A one-dimensional cluster A₃B with contact forces

The real line holds three bosons A of mass 1 and a fixed centre B. H = Σpᵢ²/2mᵢ + Σgᵢⱼδ(xᵢ − xⱼ) over six pairs (ħ = 1), where g(AA) = −4 and g(AB) = −1. Is A₃B stable, and where is the bottom E of its spectrum?

Decimal bounds, including those on the margin of stability, are rounded outwards (lower ones down, upper ones up). Percentages come from the printed bounds.

A pair of reduced mass μ has the cusp exp(−κ|x|), with κ = −μg: κ(AA) = 4 × 1/2 = 2 and κ(AB) = 1 × 1 = 1. So A₂ is bound at −½ × 2 × 4 = −4 and AB is bound at −½ × 1 × 1 = −1/2.

Share each particle's kinetic energy equally among its attractive pairs (three for A), which then have reduced masses μ(AA) = 3/2 and μ(AB) = 3. That gives E ≥ −Σμg²/2 = −81/2 = −40.5000.

Barta: E is at least the least Hψ/ψ of any positive ψ. The product ψ of the six cusps cancels every δ, and decays in each gap at the rate a = Σκ of the pairs spanning it. With vᵢ = −∂ᵢ ln ψ/mᵢ, the two orderings up to reflection have
ordering | a | v | Hψ/ψ = −Σ½mv² | probability
AAAB | 5, 6, 3 | −5, −1, 3, 0 | −25/2 − 1/2 − 9/2 = −35/2 | 5/8
AABA | 5, 6, 5 | −5, −1, 0, 5 | −25/2 − 1/2 − 25/2 = −51/2 | 3/8
The least value, in AABA, proves E ≥ −51/2 = −25.5000. The probabilities go as 1/Πa, and averaging gives E ≤ −41/2 = −20.5000.

The v need not be a gradient. Squaring ∂ᵢ + mᵢvᵢ proves E ≥ −max Σ½mv² whenever the separation speeds of two neighbours, before and after their exchange, add up to at least −2g: 8 for AA and 2 for AB. The centre B keeps v = 0. The optimum rounds to this, with v reversed and negated in mirror images.
ordering | v | Σ½mv²
AAAB | −5.9, −1.9, 2.1, 0 | 21.415
AABA | −5, −1, 0, 4.1 | 21.405
In AABA, for instance, AA has 2 × 4 = 8, AB has 1 + 1 = 2 with ABAA and BA has 4.1 − 2.1 = 2 with AAAB. Hence E ≥ −21.415.

For an upper bound, let the rate in a gap depend freely on the two groups that it separates: a = 5 for A–A₂B, 4.4 for B–A₃ and 6.5 for A₂–AB.
ordering | probability | v | Σ½mv² | contacts Σga
AAAB | 0.5319 | −5, −1.5, 2.1, 0 | 15.83 | −20 − 26 − 4.4 = −50.4
AABA | 0.4681 | −5, −1.5, 0, 5 | 26.13 | −20 − 6.5 − 5 = −31.5
The unrounded entries give E ≤ −20.9042, and sums of 3, 8 and 24 such functions, with identical particles told apart and then symmetrized, give −21.0419, −21.1605 and −21.2012 (1.1 s).

Against E ≤ −21.2012, relative gaps are 91% for shared kinetic energy, 20% for Barta and 0.98% for the unrounded v, whose bound is −21.4092 (5 ms). Uncertified, the optimum's multipliers (and the trial state) give probability 0.581 (0.531) to AABA and 0.419 (0.469) to AAAB, while ⟨δ⟩ is 2.88 (2.87) for AA and 2.75 (2.67) for AB.

The same bound on the fragments gives thresholds of −16 for B + A₃, at least −6.2500 for A + A₂B and −9/2 for A₂ + AB. So A₃B is stable, by at least 5.2012 and at most 5.4092, against B + A₃.